⁶⁸Se in the p3/2–f5/2–p1/2–g9/2 shell model with a Gaussian force

⁶⁸Se is modelled as six protons and six neutrons outside an inert ⁵⁶Ni core, in the finite basis of the orbits 1p3/2, 0f5/2, 1p1/2 and 0g9/2 at ε = 0, 0.8, 1.1 and 3.5 MeV. They interact only through the force v exp(−r₁₂²/(0.8 b)²), for oscillator orbitals of length b, with v = −48, −32, 16 and 80 MeV in triplet-even, singlet-even, triplet-odd and singlet-odd states. Bound the ground-state energy E, the lowest of 3.3×10⁸ levels.

Bounds are rounded outwards (lower ones down, upper ones up). Gaps come from the printed numbers, and each set of other percentages is rounded to sum to 100%, counting any unlisted rest.

Some diagonal elements of the interaction V, in MeV:
f5/2–f5/2, J = 0…5: −0.78, 0.13, −0.17, −0.35, −0.02, −1.51
f5/2–p1/2, J = 2, 3: 0.07, −1.21 (T = 0) and −0.30, 0.17 (T = 1)
p1/2–p1/2, J = 0, 1: −0.43, −1.01
Between J = 0 pairs in p3/2, f5/2, p1/2, g9/2, V ≈ [−1.16, −0.50, −1.03, −0.56; −0.50, −0.78, −0.29, −1.40; −1.03, −0.29, −0.43, −0.47; −0.56, −1.40, −0.47, −1.01].

Average over all determinants of protons (p3/2)⁴ (f5/2)², neutrons (p3/2)⁴ (f5/2)². Pair counts times means of the unrounded V, isospin 0 then 1, are 10·(−1.2661) + 18·(−0.3361) for p3/2–p3/2, 8·(−0.6959) + 24·(−0.0356) for p3/2–f5/2 and (7/3)·(−0.8901) + (11/3)·(−0.1214) for f5/2–f5/2. With Σε = 3.2, this centroid gives E ≤ −24.45.

H is the sum over 66 pairs of V + (ε₁ + ε₂)/11, whose lowest eigenvalues, with their (J, T), are at least −3.356 (1⁺, 0), −2.787 (0⁺, 1), −2.574 (1⁺, 0) and −1.976 (3⁺, 0). So E ≥ 66·(−3.356) ≥ −221.50. By Yang's bound one pair state holds at most 12·34/(2·44) = 51/11 pairs, so filling the multiplets gives E ≥ (153/11)·(−3.356) + (153/11)·(−2.787) + (153/11)·(−2.574) + (267/11)·(−1.976) ≥ −169.21.

Minimizing ⟨H⟩ over two-body density matrices that obey necessary conditions gives a lower bound. Coupled to good angular momentum, the matrix has 133 entries. D, Q and G require ⟨O†O⟩ ≥ 0 for O = aa, a†a† and a†a, and T1 and T2 require ⟨O†O + OO†⟩ ≥ 0 for a†a†a† and a†a†a, in blocks labelled by the rank, parity and isospin of O. Where a row's optimum clearly violates a block not yet imposed, one is named.
conditions | blocks, largest size | E ≥ | gap | violated eigenvalue | time
D | 26, 6 | −221.46 | 1273% | G(0⁺, 1): −5.7 | 60 ms
DQ | 52, 6 | −219.02 | 1256% | G(0⁺, 1): −4.5 | 0.2 s
DG | 58, 9 | −43.72 | 34% | Q(1⁺, 0): −0.0040 | 0.2 s
DQG | 84, 9 | −43.72 | 34% | T2(1/2⁻, 1/2): −0.22 | 0.2 s
+T1 | 130, 34 | −43.48 | 33% | T2(1/2⁻, 1/2): −0.15 | 1 s
+T2 | 181, 102 | −40.54 | 12% | – | 12 s
From above, Hartree–Fock (0.3 s) gives −38.80. So −40.54 ≤ E ≤ −38.80 MeV, with the lower bound from the +T2 row, whose own certificate isn't printed. Gaps to that upper bound are shares of 14.35 MeV, the trial state's gain below the centroid, and include that state's own error.

In the trial state, the DQG certificate's squares make up its gap of 4.92 MeV (G 91%, D 9%, Q under 1%). Of its 32 G blocks, these matter most. Listed, from unrounded values, are the lowest eigenvalue at the DQ optimum, the MeV lost if the block is dropped, its squares' value in the trial state, and the main transitions in its leading square.
block | eigenvalue | loss | value | transitions
(0⁺, 1) | −4.49 | 23 | 0 | 46% g9/2→g9/2, 24% f5/2→f5/2, 21% p3/2→p3/2
(1⁺, 1) | −4.32 | 11 | 0.86 | 36% g9/2→g9/2, 19% f5/2→f5/2, 17% p3/2→p3/2
(1⁺, 0) | −3.75 | 2.7 | 0.04 | 85% g9/2→g9/2, 14% p3/2→p3/2
(2⁻, 1) | −1.34 | 2.4 | 0 | 83% g9/2→f5/2, 17% f5/2→g9/2
(2⁺, 1) | −4.18 | 1.6 | 0.16 | 31% g9/2→g9/2, 27% p1/2→p3/2, 14% f5/2→p1/2
(3⁺, 0) | −2.99 | 0.96 | 0.18 | 100% g9/2→g9/2
(3⁻, 0) | −1.37 | 0.84 | 0.56 | 85% g9/2→p3/2, 8% p3/2→g9/2, 4% g9/2→f5/2
(2⁺, 0) | −3.25 | 0.71 | 0.50 | 39% f5/2→p3/2, 30% f5/2→p1/2, 12% p1/2→f5/2

The orbits' occupations (uncertified), and the number of pairs in the fullest J = 0 isotriplet, with I the total spin:
optimum | p3/2 | f5/2 | p1/2 | g9/2 | pairs | ⟨I²⟩
DQ | 4.00 | 3.98 | 2.00 | 2.02 | <0.001 | −881.0
DQG | 5.43 | 2.80 | 2.65 | 1.13 | 2.83 | 0.3
+T1 | 5.61 | 2.51 | 2.61 | 1.27 | 3.05 | 1.4
+T2 | 7.43 | 0.73 | 3.52 | 0.32 | 2.94 | 2.0
Hartree–Fock | 8.00 | 0 | 4.00 | 0 | 3.00 | 0

With ⟨H⟩ ≤ −38.8 added, the last rung proves that the lowest state has, on average, 5.27 to 8.00 nucleons in p3/2, 0.00 to 3.53 in f5/2, 1.66 to 4.00 in p1/2 and 0.00 to 1.55 in g9/2. So f5/2 holds at least 0.47 fewer than the 4 of simple filling.